A quantum Hall bilayer at total filling 2/3 of a Landau level that is 75% n = 1 and 25% n = 0, with Yukawa repulsion

Spin-polarized electrons, half in each of two infinite planes, are confined to a Landau level that is 75% n = 1 and 25% n = 0, at total filling ν = 2/3, with no tunnelling. Lengths are in magnetic lengths ℓ, and energies in e²/ℓ. The pair potential is v(r) = exp(−2r)/r, with transform v̂(k) = 2π/√(k² + 4). The level's form factor is F = 1 − (3/8)x, with x = k². Between the layers it is v_o = v(√(r² + d²)), for separations d = 0.2, 0.6 and 2. We bound ε, the least interaction energy per particle less the uniform mean field, in this projected model.

Bounds are rounded outwards: lower ones and their terms down, and upper ones (the trial states' energies) up. Gaps and percentages come from the printed numbers.

A particle has on average aₘ ≥ 0 partners of relative angular momentum m in its own layer, and bₘ ≥ 0 in the other. The guiding centres Rⱼ have three nonnegative structure factors s = ⟨|Σⱼσⱼ exp(ik·Rⱼ)|²⟩/N, averaged over angles. In s₊, σ = 1 and the mean density's peak is removed; in s₋, σ = ±1 by layer; and in sₓ, σ flips the layer. With [f] = ∫s f exp(−x/2) dx, x = k² and Laguerre's Lₘ(x),

aₘ = 2/3 − 2(−1)ᵐ + ([Lₘ]₊ + [Lₘ]₋)/2, bₘ = 2/3 + ([Lₘ]₊ − [Lₘ]₋)/2, [Lₘ]ₓ = (−1)ᵐ(2 − bₘ).

The last relation holds because swapping a pair's labels is, by the statistics, swapping its positions. Likewise aₘ = 0 for even m. With U_± = F²(v̂ ± v̂_o)/(8π), ε = ε₀ + ([U₊]₊ + [U₋]₋)/2, where ε₀ = −½∫(U₊ + U₋) exp(−x/2) dx = −0.12001, rounded down. Since s ≥ 0, any W ≤ U has [W] ≤ [U], and any Y ≥ 0 has [Y] ≥ 0. A certificate is a W whose moment the constraints bound from below. Interval arithmetic proves each inequality for all x > 0.

d = 0.2.
W₊ = 0.0283L₀ + 0.0079L₁ + 0.02475L₂ + 0.0012L₃ = 0.06215 − 0.061x + 0.02835x²/2 − 0.0012x³/6 ≤ U₊
W₋ = 0.0212L₀ + 0.0079L₁ + 0.01075L₂ + 0.0004L₃ = 0.04025 − 0.0306x + 0.01195x²/2 − 0.0004x³/6 ≤ U₋
Y = 0.0001L₀ ≥ 0

x | 0.5 | 1 | 2.1 | 3.3 | 4 | 7.3 | 10 | 15
U₊ | 0.1287 | 0.0716 | 0.0074 | 0.0083 | 0.0346 | 0.3391 | 0.7444 | 1.740
W₊ | 0.0352 | 0.0151 | −0.0053 | 0.0080 | 0.0322 | 0.2944 | 0.6697 | 1.662
U₋ | 0.0269 | 0.0157 | 0.0018 | 0.0022 | 0.0095 | 0.1099 | 0.2662 | 0.7138
W₋ | 0.0264 | 0.0156 | 0.0017 | 0.0019 | 0.0092 | 0.1093 | 0.2651 | 0.7006
Y | 0.0001 | 0.0001 | 0.0001 | 0.0001 | 0.0001 | 0.0001 | 0.0001 | 0.0001

So [W₊]₊ + [W₋]₋ − [Y]ₓ = 0.135 − 0.1243ν + 0.0072b₀ + 0.0158a₁ + 0.014b₂ + 0.0016a₃ + 0.0008b₃, and ε ≥ −0.12001 + 0.02606 = −0.09395.

d = 0.6.
W₊ = 0.04375L₀ + 0.0162L₁ + 0.02295L₂ + 0.0016L₃ = 0.0845 − 0.0669x + 0.02775x²/2 − 0.0016x³/6 ≤ U₊
W₋ = 0.04175L₀ + 0.0163L₁ + 0.02025L₂ + 0.0017L₃ = 0.08 − 0.0619x + 0.02535x²/2 − 0.0017x³/6 ≤ U₋
Y = 0.0002L₀ − 0.0001L₁ + 0.0001L₂ − 0.0001L₃ = 0.0001 + 0.0002x − 0.0002x²/2 + 0.0001x³/6 ≥ 0

x | 0.5 | 1 | 2.3 | 2.8 | 4 | 7.8 | 10 | 15
U₊ | 0.09959 | 0.05509 | 0.00230 | 0.00029 | 0.02615 | 0.3040 | 0.5588 | 1.317
W₊ | 0.05449 | 0.03121 | 0.00078 | 0.00011 | 0.02183 | 0.2803 | 0.5363 | 1.303
U₋ | 0.05601 | 0.03226 | 0.00147 | 0.00019 | 0.01805 | 0.2354 | 0.4518 | 1.137
W₋ | 0.05218 | 0.03049 | 0.00123 | −0.00017 | 0.01707 | 0.2339 | 0.4452 | 1.047
Y | 0.00018 | 0.00022 | 0.00023 | 0.00024 | 0.00037 | 0.00349 | 0.00877 | 0.03685

So [W₊]₊ + [W₋]₋ − [Y]ₓ = 0.1848 − 0.169ν + 0.0022b₀ + 0.0325a₁ + 0.0028b₂ + 0.0033a₃, and ε ≥ −0.12001 + 0.03606 = −0.08395.

d = 2.
W₊ = 0.0495L₀ + 0.0195L₁ + 0.0235L₂ + 0.0025L₃ = 0.095 − 0.074x + 0.031x²/2 − 0.0025x³/6 ≤ U₊
W₋ = W₊ ≤ U₋

x | 0.5 | 1 | 2.5 | 3.7 | 9.3 | 9.8 | 15
U₊ | 0.07892 | 0.04417 | 0.00039 | 0.01358 | 0.4245 | 0.4818 | 1.227
W₊ | 0.06182 | 0.03608 | 0.00036 | 0.01229 | 0.4122 | 0.4663 | 1.066
U₋ | 0.07668 | 0.04317 | 0.00038 | 0.01348 | 0.4239 | 0.4813 | 1.227

So [W₊]₊ + [W₋]₋ = 0.204 − 0.19ν + 0.039a₁ + 0.005a₃, and ε ≥ −0.12001 + 0.03866 = −0.08135.

Upper bounds come from Hartree–Fock states. In a coherent one every electron is in the layers' even superposition, and in a staggered one each layer has its own shifted copy of the pattern. Three crystals that converged poorly, and one with nearly the same aₘ as another, are left out.

State | d = 0.2 | d = 0.6 | d = 2
coherent uniform occupation | −0.0639 | −0.0490 | −0.0403
coherent stripes | −0.0731 (period 4.1) | −0.0562 (period 4.1) | −0.0458 (period 4.1)
coherent triangular Wigner crystal | −0.0756 (of holes) | −0.0581 (of holes) | −0.0474 (of holes)
coherent triangular crystal of 2-particle bubbles | −0.0696 (of holes) | −0.0535 (of holes) | −0.0436 (of holes)
staggered stripes | −0.0641 (period 7.6) | −0.0615 (period 4.1) | −0.0615 (period 4.1)
staggered triangular Wigner crystal | −0.0674 | −0.0675 | −0.0676
staggered square Wigner crystal | −0.0665 | −0.0664 | −0.0663
staggered square crystal of 2-particle bubbles | −0.0644 | −0.0571 | –

Optimized lower bounds follow, first from the pair constraints up to a given m, and last with one group of them left out.

Constraints | d = 0.2 | d = 0.6 | d = 2 | Time
s ≥ 0 alone | −0.1201 | −0.1201 | −0.1201 | –
m ≤ 1 | −0.1201 | −0.1201 | −0.1201 | 0.07 s
m ≤ 3 | −0.0936 | −0.0831 | −0.0802 | 0.1 s
m ≤ 5 | −0.0921 | −0.0827 | −0.0802 | 0.2 s
m ≤ 7 | −0.0917 | −0.0821 | −0.0802 | 0.3 s
m ≤ 11 | −0.0915 | −0.0820 | −0.0794 | 0.4 s
m ≤ 15 | −0.0915 | −0.0820 | −0.0790 | 0.5 s
m ≤ 19 | −0.0915 | −0.0820 | −0.0790 | 0.8 s
m ≤ 19 without the statistics' zeros | −0.0925 | −0.0827 | −0.0800 | –
m ≤ 18 without aₘ ≥ 0 | −0.0976 | −0.0915 | −0.0892 | –
m ≤ 19 without bₘ ≥ 0 | −0.0991 | −0.0837 | −0.0790 | –
m ≤ 19 without sₓ ≥ 0 | −0.0915 | −0.0820 | −0.0790 | –

With gaps relative to the best trial energy:
At d = 0.2, −0.0915 ≤ ε ≤ −0.0756 (21%).
At d = 0.6, −0.0820 ≤ ε ≤ −0.0675 (21%).
At d = 2, −0.0790 ≤ ε ≤ −0.0676 (17%).

The first amplitudes at the relaxations' optima are uncertified, and 0 means under 0.0005.

m | 0 | 1 | 2 | 3 | 4 | 5 | 6 | 7
pseudopotential Vₘ in a layer | 0.125 | 0.0539 | 0.0569 | 0.00992 | 0.00285 | 0.000996 | 0.000391 | 0.000167
d = 0.2, Vₘ across | 0.0815 | 0.0377 | 0.0351 | 0.00891 | 0.00271 | 0.000963 | 0.000381 | 0.000164
d = 0.2, aₘ | 0 | 0 | 0 | 1.59 | 0 | 1.91 | 0 | 0.89
d = 0.2, bₘ | 0 | 1.69 | 0 | 0.64 | 2.96 | 0 | 0 | 0
d = 0.6, Vₘ across | 0.0349 | 0.0179 | 0.0139 | 0.00528 | 0.00194 | 0.000755 | 0.000315 | 0.000140
d = 0.6, aₘ | 0 | 0 | 0 | 0.40 | 0 | 4.96 | 0 | 0.79
d = 0.6, bₘ | 0 | 1.88 | 0 | 1.75 | 0.56 | 0 | 0 | 0
d = 2, Vₘ across | 0.00184 | 0.00112 | 0.000726 | 0.000417 | 0.000225 | 0.000118 | 0.0000623 | 0.0000331
d = 2, aₘ | 0 | 0 | 0 | 0.38 | 0 | 4.97 | 0 | 0.86
d = 2, bₘ | 0.14 | 1.84 | 0 | 1.00 | 0.98 | 0 | 0 | 0